A sum of squares for free fermions on an infinite chain of corner-sharing squares

The c are fermion operators, and n = c†c. The number of particles is free. H is the sum of h over all shifts of the site numbers by multiples of 3. Enclose the ground-state energy per cell, e₀, for
  (a) h = −n₁ − (c†₁c₂ + 3c†₁c₃ + c†₂c₄ + c†₃c₄ + h.c.)
  (b) h = −2n₁ − 2n₂ − 2n₃ − (2c†₁c₂ + 2c†₁c₃ + c†₂c₄ + c†₃c₄ + h.c.)

Bounds are rounded outwards (lower ones down, upper ones up). Percentages come from the rounded numbers as printed.

(a) The aim is to write the energy as a constant plus squares A†A, whose means cannot be negative. H is unchanged by complex conjugation and shifts. Average the ground state over the group that these generate, and write ≃ between operators that then have equal means. Then h ≃ −n₁ − 2c†₁c₂ − 6c†₁c₃ − 2c†₂c₄ − 2c†₃c₄. Take
  A₁ = c₂ + c₃ − 3c₄ + c₅ + 3c₆
    A₁†A₁ = n₂ + n₃ + 9n₄ + n₅ + 9n₆ + (c†₂c₃ − 3c†₂c₄ + c†₂c₅ + 3c†₂c₆ − 3c†₃c₄ + c†₃c₅ + 3c†₃c₆ − 3c†₄c₅ − 9c†₄c₆ + 3c†₅c₆ + h.c.) ≃ 9n₁ + 2n₂ + 10n₃ − 6c†₁c₂ − 18c†₁c₃ + 8c†₂c₃ − 6c†₂c₄ + 2c†₂c₅ + 6c†₂c₆ − 6c†₃c₄ + 2c†₃c₅ + 6c†₃c₆
  A₂ = c†₂ + c†₃ + 4c†₄ + c†₅ + 3c†₆
    A₂†A₂ = 28 − n₂ − n₃ − 16n₄ − n₅ − 9n₆ − (c†₂c₃ + 4c†₂c₄ + c†₂c₅ + 3c†₂c₆ + 4c†₃c₄ + c†₃c₅ + 3c†₃c₆ + 4c†₄c₅ + 12c†₄c₆ + 3c†₅c₆ + h.c.) ≃ 28 − 16n₁ − 2n₂ − 10n₃ − 8c†₁c₂ − 24c†₁c₃ − 8c†₂c₃ − 8c†₂c₄ − 2c†₂c₅ − 6c†₂c₆ − 8c†₃c₄ − 2c†₃c₅ − 6c†₃c₆
Let W = 17A₁†A₁ + 17A₂†A₂, and compare it with the energy term by term:
operator | coefficient in W | in 120h
c†₁c₂ | 17·(−6) + 17·(−8) = −238 | −240
c†₁c₃ | 17·(−18) + 17·(−24) = −714 | −720
c†₂c₄ | 17·(−6) + 17·(−8) = −238 | −240
c†₃c₄ | 17·(−6) + 17·(−8) = −238 | −240
n₁ | 17·9 + 17·(−16) = −119 | −120
n₂ | 17·2 + 17·(−2) = 0 | 0
c†₂c₃ | 17·8 + 17·(−8) = 0 | 0
c†₂c₅ | 17·2 + 17·(−2) = 0 | 0
c†₂c₆ | 17·6 + 17·(−6) = 0 | 0
n₃ | 17·10 + 17·(−10) = 0 | 0
c†₃c₅ | 17·2 + 17·(−2) = 0 | 0
c†₃c₆ | 17·6 + 17·(−6) = 0 | 0
1 | 17·28 = 476 | 0
So 120h ≃ W − 476 − n₁ − 2c†₁c₂ − 6c†₁c₃ − 2c†₂c₄ − 2c†₃c₄. As ⟨W⟩ ≥ 0 and products of n's have means in [0, 1] and the other terms in [−½, ½], e₀ ≥ (−476 − 1 − 1 − 3 − 1 − 1)/120 = −4.025.

For an upper bound, take the state (unnormalized; a ket lists its sites' occupations, and its own creation operators stand in the order of those sites), repeated every three sites:
  4|100⟩ + |010⟩ + 3|001⟩ on sites 1, 2 and 3, with ⟨c†₁c₂⟩ = 2/13, ⟨c†₁c₃⟩ = 6/13, ⟨n₁⟩ = 8/13
The blocks are created one after another. Between two of them, hopping has mean 0, and densities are independent. This gives −2·(2/13) − 6·(6/13) = −40/13 from the hopping and −8/13 from the site terms. So ⟨h⟩ = −48/13 ≤ −3.6923.

Hence −4.025 ≤ e₀ ≤ −3.6923, a gap of 11% of the energy that the trial state gains by hopping (3.077). A ring of 12 sites gives −3.890 (uncertified).

(b) Average as before. Then h ≃ −2n₁ − 2n₂ − 2n₃ − 4c†₁c₂ − 4c†₁c₃ − 2c†₂c₄ − 2c†₃c₄. Take
  A₁ = 2c₁ − 2c₂ − 2c₃ + 3c₄ − 2c₅ − 2c₆
    A₁†A₁ = 4n₁ + 4n₂ + 4n₃ + 9n₄ + 4n₅ + 4n₆ − (4c†₁c₂ + 4c†₁c₃ − 6c†₁c₄ + 4c†₁c₅ + 4c†₁c₆ − 4c†₂c₃ + 6c†₂c₄ − 4c†₂c₅ − 4c†₂c₆ + 6c†₃c₄ − 4c†₃c₅ − 4c†₃c₆ + 6c†₄c₅ + 6c†₄c₆ − 4c†₅c₆ + h.c.) ≃ 13n₁ + 8n₂ + 8n₃ − 20c†₁c₂ − 20c†₁c₃ + 12c†₁c₄ − 8c†₁c₅ − 8c†₁c₆ + 16c†₂c₃ − 12c†₂c₄ + 8c†₂c₅ + 8c†₂c₆ − 12c†₃c₄ + 8c†₃c₅ + 8c†₃c₆
  A₂ = 4c†₁ − 7c†₄ − 5c†₅ − 5c†₆
    A₂†A₂ = 115 − 16n₁ − 49n₄ − 25n₅ − 25n₆ + (28c†₁c₄ + 20c†₁c₅ + 20c†₁c₆ − 35c†₄c₅ − 35c†₄c₆ − 25c†₅c₆ + h.c.) ≃ 115 − 65n₁ − 25n₂ − 25n₃ − 70c†₁c₂ − 70c†₁c₃ + 56c†₁c₄ + 40c†₁c₅ + 40c†₁c₆ − 50c†₂c₃
  A₃ = c†₂ − c†₃
    A₃†A₃ = 2 − n₂ − n₃ + (c†₂c₃ + h.c.) ≃ 2 − n₂ − n₃ + 2c†₂c₃
  A₄ = 10c†₁ + 10c†₂ + 10c†₃ + 9c†₄ + 2c†₅ + 2c†₆
    A₄†A₄ = 389 − 100n₁ − 100n₂ − 100n₃ − 81n₄ − 4n₅ − 4n₆ − (100c†₁c₂ + 100c†₁c₃ + 90c†₁c₄ + 20c†₁c₅ + 20c†₁c₆ + 100c†₂c₃ + 90c†₂c₄ + 20c†₂c₅ + 20c†₂c₆ + 90c†₃c₄ + 20c†₃c₅ + 20c†₃c₆ + 18c†₄c₅ + 18c†₄c₆ + 4c†₅c₆ + h.c.) ≃ 389 − 181n₁ − 104n₂ − 104n₃ − 236c†₁c₂ − 236c†₁c₃ − 180c†₁c₄ − 40c†₁c₅ − 40c†₁c₆ − 208c†₂c₃ − 180c†₂c₄ − 40c†₂c₅ − 40c†₂c₆ − 180c†₃c₄ − 40c†₃c₅ − 40c†₃c₆
Let W = 5A₁†A₁ + 2A₂†A₂ + 114A₃†A₃ + A₄†A₄:
operator | in W | in 120h
c†₁c₂ | 5·(−20) + 2·(−70) − 236 = −476 | −480
c†₁c₃ | 5·(−20) + 2·(−70) − 236 = −476 | −480
c†₂c₄ | 5·(−12) − 180 = −240 | −240
c†₃c₄ | 5·(−12) − 180 = −240 | −240
n₁ | 5·13 + 2·(−65) − 181 = −246 | −240
n₂ | 5·8 + 2·(−25) + 114·(−1) − 104 = −228 | −240
n₃ | 5·8 + 2·(−25) + 114·(−1) − 104 = −228 | −240
c†₁c₄ | 5·12 + 2·56 − 180 = −8 | 0
c†₁c₅ | 5·(−8) + 2·40 − 40 = 0 | 0
c†₁c₆ | 5·(−8) + 2·40 − 40 = 0 | 0
c†₂c₃ | 5·16 + 2·(−50) + 114·2 − 208 = 0 | 0
c†₂c₅ | 5·8 − 40 = 0 | 0
c†₂c₆ | 5·8 − 40 = 0 | 0
c†₃c₅ | 5·8 − 40 = 0 | 0
c†₃c₆ | 5·8 − 40 = 0 | 0
1 | 2·115 + 114·2 + 389 = 847 | 0
So 120h ≃ W − 847 + 6n₁ − 12n₂ − 12n₃ − 4c†₁c₂ − 4c†₁c₃ + 8c†₁c₄. Thus e₀ ≥ (−847 − 12 − 12 − 2 − 2 − 4)/120 = −7.325.

For an upper bound, take the state, repeated every three sites:
  2|110⟩ − 2|101⟩ − 3|011⟩ on sites 1, 2 and 3, with ⟨c†₁c₂⟩ = ⟨c†₁c₃⟩ = 6/17, ⟨n₁⟩ = 8/17, ⟨n₂⟩ = ⟨n₃⟩ = 13/17
This gives −8·(6/17) = −48/17 from the hopping and −2·(8/17) − 4·(13/17) = −4 from the site terms. So ⟨h⟩ = −116/17 ≤ −6.8235.

Hence −7.325 ≤ e₀ ≤ −6.8235, a gap of 18% of the energy that the trial state gains by hopping (2.824). A ring of 12 sites gives −7.142.